30 strictly correlated electrons in a Gaussian dot

In the continuous plane, 30 electrons have a density ρ ∝ exp(−r²). Pairs at distance d repel with w = exp(−d/2)/d. V is the least mean repulsion of any plan, a joint distribution of the 30 positions with density ρ.

Bounds on V are rounded outwards (lower ones down, upper ones up), and percentages come from the printed numbers unless stated otherwise.

A first bound uses only ∫r²ρ = 30·1 = 30. As Σ_{i<j} d² = 30Σ|r_i|² − |Σr_i|², the mean d² of the 435 pairs is at most (2/29)·30 ≈ 2.07, and since w is falling and convex in d², V is at least 435 times w at that d²: V ≥ 147.

Upper bounds. The mean number N(r) within r is 1, 2, … at r = 0.184, 0.263, 0.325, 0.378, 0.427, 0.472, 0.515, 0.557, 0.597, 0.637, 0.676, 0.715, 0.754, 0.793, 0.833, 0.873, 0.914, 0.957, 1.00, 1.05, 1.10, 1.15, 1.21, 1.27, 1.34, 1.42, 1.52, 1.65, 1.84. Cut ρ into 3000 thin annuli of equal weight, deal them into 100 equally likely configurations, optimize each one's angles and rotate it at random. Placing electrons at N(r) = t, 1 + t, 2 + t, … for 0 < t < 1 gives V ≤ 282.12, the zigzag t, 2 − t, 2 + t, 4 − t, 4 + t, … gives 281.72, and annealing the deal gives 281.32 (53 s).

Lower bounds. Suppose w ≥ g = u(r) + u(r′) + Σ_{l≤L} K_l(r, r′) cos lθ at all radii and mutual angles θ, where each kernel K_l is positive semidefinite. Summed over all pairs and self-pairs, its term is a sum of squared multipole moments, which average at least those of ρ (zero for l > 0). So V ≥ 29∫ρu + ½∬ρρK₀ − ½Σ∫ρK_l(r, r). A semidefinite program finds g in 22 radial splines, and interval arithmetic checks it everywhere, lowering it slightly where needed. Gaps to the best plan are relative to its repulsion:
L | unknowns | V ≥ | gap | time | g at r = r′ = 0.83
0 | 253 | 141.41 | 50% | 3 s | 0.263
1 | 506 | 214.04 | 24% | 8 s | 0.474 + 0.358 cos θ
2 | 759 | 247.31 | 12% | 11 s | 0.616 + 0.564 cos θ + 0.211 cos 2θ
3 | 1012 | 263.70 | 6.3% | 9 s | 0.715 + 0.709 cos θ + 0.329 cos 2θ + 0.126 cos 3θ
4 | 1265 | 272.21 | 3.2% | 15 s | 0.791 + 0.829 cos θ + 0.436 cos 2θ + 0.215 cos 3θ + 0.080 cos 4θ
6 | 1771 | 279.10 | 0.79% | 26 s | 0.888 + 0.989 cos θ + 0.568 cos 2θ + 0.325 cos 3θ + 0.177 cos 4θ + 0.087 cos 5θ + 0.031 cos 6θ
8 | 2277 | 280.72 | 0.21% | 37 s | 0.941 + 1.082 cos θ + 0.647 cos 2θ + 0.395 cos 3θ + 0.236 cos 4θ + 0.134 cos 5θ + 0.070 cos 6θ + 0.031 cos 7θ + 0.010 cos 8θ
12 | 3289 | 280.95 | 0.13% | 77 s | 0.960 + 1.116 cos θ + 0.678 cos 2θ + 0.422 cos 3θ + 0.260 cos 4θ + 0.154 cos 5θ + 0.087 cos 6θ + 0.045 cos 7θ + 0.020 cos 8θ + 0.007 cos 9θ + 0.002 cos 10θ
Terms of g under 0.0005 in size are left out.

So 280.95 ≤ V ≤ 281.32. What follows is uncertified. In the best plan, multipole fluctuations account for 2% of the unrounded gap (l = 1), 3% (l = 2), 4% (l = 3), 3% (l = 4), 2% (l = 5), 3% (l = 6) and 2% (l = 7). The rest is any other l, w − g on the plan's pairs, and discretization.

The bound's derivative approximates the Kantorovich potential v = δV/δρ; a trap −v would balance the repulsion. The last three columns are averages over the best plan, for an electron at r and for the count within r:
r | N(r) | ρ | v − v(2.2) | outward force | distance to nearest neighbour | count's variance
0.082 | 0.20 | 9.5 | 27.1 | 3.6 | 0.35 | 0.2
0.14 | 0.58 | 9.4 | 26.8 | 6.0 | 0.33 | 0.2
0.37 | 3.84 | 8.3 | 24.5 | 14 | 0.35 | 0.3
0.52 | 7.11 | 7.3 | 22.2 | 17 | 0.35 | 0.6
0.64 | 10.08 | 6.3 | 20.0 | 19 | 0.38 | 0.9
0.77 | 13.42 | 5.3 | 17.4 | 20 | 0.41 | 0.7
0.9 | 16.65 | 4.2 | 14.8 | 20 | 0.43 | 0.8
1 | 18.96 | 3.5 | 12.9 | 19 | 0.47 | 1.1
1.2 | 22.89 | 2.3 | 9.41 | 16 | 0.54 | 0.9
1.4 | 25.77 | 1.3 | 6.50 | 13 | 0.64 | 1.1
2 | 29.45 | 0.17 | 1.07 | 6.0 | 1.0 | 0.4
2.2 | 29.76 | 0.076 | 0 | 4.8 | 1.2 | 0.2

How closely the rounded series for g follow w at r = r′ = 0.83 (rounded and not yet lowered, they can slightly exceed it):
θ | w | L = 1 | L = 2 | L = 4 | L = 12
15° | 4.141 | 0.820 | 1.344 | 2.161 | 3.065
30° | 1.878 | 0.784 | 1.210 | 1.687 | 1.867
45° | 1.146 | 0.727 | 1.015 | 1.145 | 1.139
60° | 0.796 | 0.653 | 0.793 | 0.733 | 0.796
75° | 0.597 | 0.567 | 0.579 | 0.516 | 0.595
90° | 0.474 | 0.474 | 0.405 | 0.435 | 0.473
105° | 0.393 | 0.381 | 0.287 | 0.391 | 0.394
120° | 0.339 | 0.295 | 0.229 | 0.334 | 0.339
150° | 0.280 | 0.164 | 0.233 | 0.251 | 0.279
180° | 0.263 | 0.116 | 0.263 | 0.263 | 0.263

Each program's dual is a relaxed pair distribution. In any plan 30 + 2⟨Σ_{i<j} cos lθ⟩ is a mean square, but these distributions need to keep it nonnegative only for l ≤ L:
l | L = 1 | L = 2 | L = 4 | L = 12 | plan
1 | 0.2 | 0.1 | 0.3 | 0.1 | 0.1
2 | −831 | 1.9 | 0.9 | 0.3 | 0.8
3 | 115 | −809 | 1.7 | 4 | 2.7
4 | 872 | 140 | 7 | 2.2 | 1.1
5 | −107 | 88 | −713 | 1.9 | 5
6 | −780 | 811 | 175 | 19 | 17